A moment hierarchy for spins 5/2 on a cage of 16 corner-sharing triangles

All 24 sites have spin s = 5/2. H = Σ J Sᵢ·Sⱼ over 48 bonds:
J = 1 on the path 1–2–…–24, 1–3, 1–12, 1–13, 2–8, 2–11, 3–5, 4–20, 4–21, 5–7, 6–18, 6–19, 7–9, 8–11, 9–16, 10–12, 10–16, 13–15, 14–21, 14–22, 15–17, 17–24, 18–24, 19–23, 20–23, 22–24
It has 4.7×10¹⁸ states and 8 site symmetries. Enclose its ground-state energy E₀.

Bounds are rounded outwards (lower ones down, upper ones up). Gaps and percentages come from the printed bounds.

Luttinger–Tisza. The matrix J has det(x − J) = x²(x + 2)⁸(x − 2)²(x − 4)(x² − 2x − 2)(x² − 2)²(x² − 4x + 2)(x³ − 2x² − 4x + 4). Its lowest eigenvalue is −2 (8-fold), so J + μ ⪰ 0 for μ = 2. Then H + ½Σ μSᵢ² is a sum of squares, and E₀ ≥ −½Σ μ s(s+1) = −½(24×2×8.75) ≥ −210.00. With s² instead, unentangled states have ⟨H⟩ ≥ −150.00.

Or split H into solvable pieces and their symmetry images, and add up the minima. S(A) sums the spins on the sites A:
  0.5 S(1,2,3)² ≥ 0.5×(1/2)×(3/2) = 0.375 [8 images]
  0.5 S(2,8,11)² ≥ 0.5×(1/2)×(3/2) = 0.375; likewise S(10,11,12)², S(19,20,23)² and S(22,23,24)²
  0.5 S(3,4,5)² ≥ 0.5×(1/2)×(3/2) = 0.375; likewise S(5,6,7)², S(13,14,15)² and S(15,16,17)²
Subtract the squares' s(s+1) terms, 24×8.75 = 210. So E₀ ≥ 8×0.375 + 4×0.375 + 4×0.375 − 210 = −204. Luttinger–Tisza's optimum would make 0.5 S(3,4,5)² ≈ 0.00, below its minimum.

Matrix-product states of spin 1 keeping 10, 30, 100 and 300 multiplets (190 s) certify E₀ ≤ −165.30, −172.11, −174.21 and −174.72. From below, minimize ⟨H⟩ over moments that obey ⟨O†O⟩ ≥ 0 for O in a growing span of operators, and two commutator conditions that any ground state meets. Quadratics are Sᵢ·Sⱼ, Sᵢ×Sⱼ and the symmetric traceless tensors SᵢᵃSⱼᵇ (also with i = j). Gaps are relative to the best trial energy, −174.72:
  the identity and the 24 spins, which is Luttinger–Tisza with the best μ (47 moments, <0.1 s): E₀ ≥ −210.00, gap 20%
  + quadratics on the 48 bonds (666 moments, 0.6 s): E₀ ≥ −185.89, gap 6.4%
  + ⟨[H, Sᵢ·Sⱼ×Sₖ]⟩ = 0 on connected sites, where it needs no new moments (666 moments, 0.5 s): no gain at this precision
  + ⟨[O†, [H, O]]⟩ ≥ 0 on bonds (666 moments, 1 s): E₀ ≥ −185.24, gap 6.0%
So −7.719 ≤ E₀/24 ≤ −7.280. Entanglement gains at least −150 + 174.72 = 24.72, and the enclosure's width, 10.52, is 43% of that.

The quadratics gain 24.11 in reaching −185.89. That bound falls to −188.69 (12% of the gain lost) without Sᵢ·Sⱼ, falls to −210.00 (100% of the gain lost) without Sᵢ×Sⱼ and barely changes without the tensors.

Uncertified mean ⟨Sᵢ·Sⱼ⟩ in the last relaxation (trial state in brackets), for 66 of the 276 pairs:
  distance 1: −4.00 (−3.38) on 8 pairs like 1–2, −3.86 (−3.87) on 8 pairs like 1–3, −3.72 (−3.71) on 8 pairs like 2–3, −3.78 (−3.08) on 4 pairs like 2–8, −3.94 (−3.94) on 8 pairs like 2–11, −3.83 (−3.69) on 4 pairs like 3–4, −3.84 (−3.55) on 8 pairs like 3–5
  distance 2: 0.94 (1.59) on 8 pairs like 1–4
  distance 3: −0.41 (1.31) on 8 pairs like 1–6
  distance 4: −0.01 (−0.78) on 2 pairs like 1–18
The pieces' gap of 17% arises as the trial state's unrounded correlations give 0.5 S(1,2,3)² ≈ 2.2 against 0.375, 0.5 S(2,8,11)² ≈ 2.2 against 0.375 and 0.5 S(3,4,5)² ≈ 2.3 against 0.375.

With ⟨H⟩ at most the trial energy, quadratics and commutators certify that in any ground state ⟨Sᵢ·Sⱼ⟩, averaged over the 4 pairs like 2–8, is in [−7.68, 4.05], which leaves its sign open. Likewise S(S+1) ≤ 128.3, so the total spin is at most 10.